Bottom of the lowest band, from local energies, in an oblique lattice with plane group p2

A particle in the infinite continuum has H = −∇² + V, where

V = 0.2 C₁ − 0.1 C₂
C₁ = cos y
C₂ = cos(x − y)

The coordinates are the phases bᵢ·r of the cell's reciprocal basis, so ∇² = ∂x² + 0.5∂x∂y + 1.25∂y², with energies in units of ħ²b₁²/2m. Reciprocal vectors G = (h, j) have integer entries, and |G|² = h² + 0.5hj + 1.25j². Bound the least energy E₀, which is measured from V's mean.

Bounds are rounded outwards (lower ones down, upper ones up). Percentages come from the printed numbers.

Term by term, V ≥ v = −(0.2×1 + 0.1×1) = −0.3. To improve on E₀ ≥ −0.3, write H = (∇ + ∇S)†·(∇ + ∇S) + ε, with S real and periodic. Here ε = V + ∇²S − |∇S|² is the local energy of exp(−S). The first term is nonnegative and annihilates exp(−S), so min ε ≤ E₀ ≤ max ε (Barta).

Build S from C₁ and C₂. Each symmetrized wave C below has −∇²C = tC, so its coefficient in ∇Cᵢ·∇Cⱼ is that in CᵢCⱼ times (tᵢ + tⱼ − t)/2.

wave | t | size at most
C₁ | 1.25 | 1
C₂ | 1.75 | 1
C₃ = cos x | 1 | 1
C₄ = cos(x − 2y) | 5 | 1
C₅ = cos 2y | 5 | 1
C₆ = cos(2x − 2y) | 7 | 1

C₁² = 1/2 + (1/2) C₅, so |∇C₁|² = 5/8 − (5/8) C₅
C₁C₂ = (1/2) C₃ + (1/2) C₄, so ∇C₁·∇C₂ = (1/2) C₃ − (1/2) C₄
C₂² = 1/2 + (1/2) C₆, so |∇C₂|² = 7/8 − (7/8) C₆

For S = s₁C₁ + s₂C₂, ε has mean −0.625 s₁² − 0.875 s₂², and its terms include C₁ times 0.2 − 1.25 s₁ and C₂ times −0.1 − 1.75 s₂.

The coefficients 0.16 and −2/35 would make ∇²S cancel V. Tuned for a term-by-term estimate, S = 0.16 C₁ − 0.057 C₂ gives
ε = −0.018842875 − 0.00025 C₂ + 0.00912 C₃ − 0.00912 C₄ + 0.016 C₅ + 0.002842875 C₆.
The waves add up to at most 0.03734 in size, so E₀ ≥ −0.0562.

Tuned for the true minimum, S = 0.14 C₁ − 0.054 C₂ gives
ε = −0.0148015 + 0.025 C₁ − 0.0055 C₂ + 0.00756 C₃ − 0.00756 C₄ + 0.01225 C₅ + 0.0025515 C₆.
At (π, π/2), ε ≈ −0.0447, and subdivision proves −0.0502 ≤ ε ≤ 0.031 everywhere.

Since min ε is concave in S, it can be maximized numerically, and then proved by subdivision. The listed waves join S in order of their terms' sizes in the last ε above. The shortfall is measured from the upper end of −0.01872597 ≤ E₀ ≤ −0.01872596, which Ritz's method and a Schur complement give in 469 fully symmetric functions (the ground state is positive, so it has that symmetry).

waves in S | rounded coefficients of C₁, C₂ | E₀ ≥ | relative shortfall | time
C₁ and C₂ | 0.14, −0.053 | −0.0502 | 168% | 22 ms
+ C₃, C₅ | 0.15, −0.054 | −0.0282 | 51% | 28 ms
+ C₄, C₆ | 0.16, −0.057 | −0.0208 | 11% | 33 ms
+ 6 more from the previous row's ε | 0.16, −0.057 | −0.01888 | 0.82% | 70 ms
+ 12 more from the previous row's ε | 0.16, −0.057 | −0.0187311 | 0.027% | 0.2 s

Add one wave to C₁ and C₂ and optimize again. C₃ with a rounded coefficient of 0.016 gives E₀ ≥ −0.0353 (removing 47% of the shortfall), C₄ with −0.0033 gives −0.0355 (47%), C₅ with 0.0040 gives −0.0342 (51%) and C₆ with 0.0012 gives −0.0436 (21%).

Second-order perturbation theory gives −0.2²×(1/2)/1.25 − 0.1²×(1/2)/1.75 ≈ −0.018857, which is provably too low, by about 0.70% of |E₀|.